Temple and Schur bounds for Ni₄ as a square

All 4 sites are Ni²⁺ (s = 1). H = Σ J Sᵢ·Sⱼ over 4 bonds (model values, cm⁻¹):
J = 10 on 1–2, 3–4
J = 9 on 1–4
J = 8 on 2–3
Bound E(S), the lowest energy of total spin S, and find the ground state's spin.

Bounds are rounded outwards (lower ones down, upper ones up), and the terms of Schur's sum are rounded up. Errors and differences come from the printed numbers.

With S(…) summing spins, H is H₀ = 9 S(1,3)·S(2,4) plus V = S₁·S₂ − S₂·S₃ + S₃·S₄. If S(1,3) and S(2,4) have spins a and b, H₀ has Kambe's levels ε = −4.5 a(a+1) − 4.5 b(b+1) + 4.5 S(S+1). Piece by piece,
  S₁·S₂ ≥ −1×(1 + 1) = −2
  −S₂·S₃ ≥ −1×1 = −1
  S₃·S₄ ≥ −1×(1 + 1) = −2
So V ≥ −2 − 1 − 2 = −5.

By Weyl, a sector's nth level is at least its nth ε − 5; ρ is this bound for n = 2. Its first Kambe state has ⟨H⟩ = η ≥ E, where each bond of V adds J × projection factors × the dot product of the groups it joins. V's squared elements w to other states follow from 6j symbols, and only nonzero ones are listed. Temple gives E ≥ η − Σw/(ρ − η) if η < ρ. The Schur complement gives E ≥ L if L < ρ and Σ w/(ε − 5 − L) ≤ η − L.

S = 0, 3 multiplets: (a, b) = (2, 2) at ε = −54, (1, 1) at −18, (0, 0) at 0.
  η = −54 + 1×(1/2)×(1/2)×(−6) − 1×(1/2)×(1/2)×(−6) + 1×(1/2)×(1/2)×(−6) = −55.5, and ρ = −23.
  To (1, 1) at −18: w = (1 + 1 + 1)²×5/12 = 3.75
  Temple: E ≥ −55.5 − 3.75/32.5 ≥ −55.616.
  Schur: L = −55.615 works, as 3.75/32.615 ≤ 0.115 ≤ 0.115.

S = 1, 6 multiplets: (a, b) = (2, 2) at ε = −45, (1, 2) at −27, (2, 1) at −27, (1, 1) at −9, …
  η = −45 + 1×(1/2)×(1/2)×(−5) − 1×(1/2)×(1/2)×(−5) + 1×(1/2)×(1/2)×(−5) = −46.25, and ρ = −32.
  To (1, 2) at −27: w = (1 + 1 − 1)²×3/16 = 0.1875
  To (2, 1) at −27: w = (1 − 1 − 1)²×3/16 = 0.1875
  To (1, 1) at −9: w = (1 + 1 + 1)²×5/16 = 2.8125
  Temple: E ≥ −46.25 − 3.1875/14.25 ≥ −46.474.
  Schur: L = −46.364 works, as 0.1875/14.364 + 0.1875/14.364 + 2.8125/32.364 ≤ 0.0131 + 0.0131 + 0.087 = 0.1132 ≤ 0.114.

Diagonalization certifies −55.601666 ≤ E(0) ≤ −55.601665. Errors from that upper end, relative to η − E ≈ −55.5 + 55.601665 = 0.101665, with Schur and Ritz keeping the lowest Kambe states exactly:
  Weyl: ≥ −59 (3343%)
  Temple: ≥ −55.616 (14%)
  1 state: ≥ −55.615 (13%), ≤ −55.5 (100%)
  2 states: ≥ −55.601724 (0.058%), ≤ −55.60107 (0.59%)

For other spins Weyl gives E(2) ≥ −32 from (2, 2), E(3) ≥ −5 from (2, 2), E(4) ≥ 31 from (2, 2). So S = 0 is lowest, by between −46.364 + 55.601665 = 9.237665 and −46.25 + 55.601666 = 9.351666 cm⁻¹.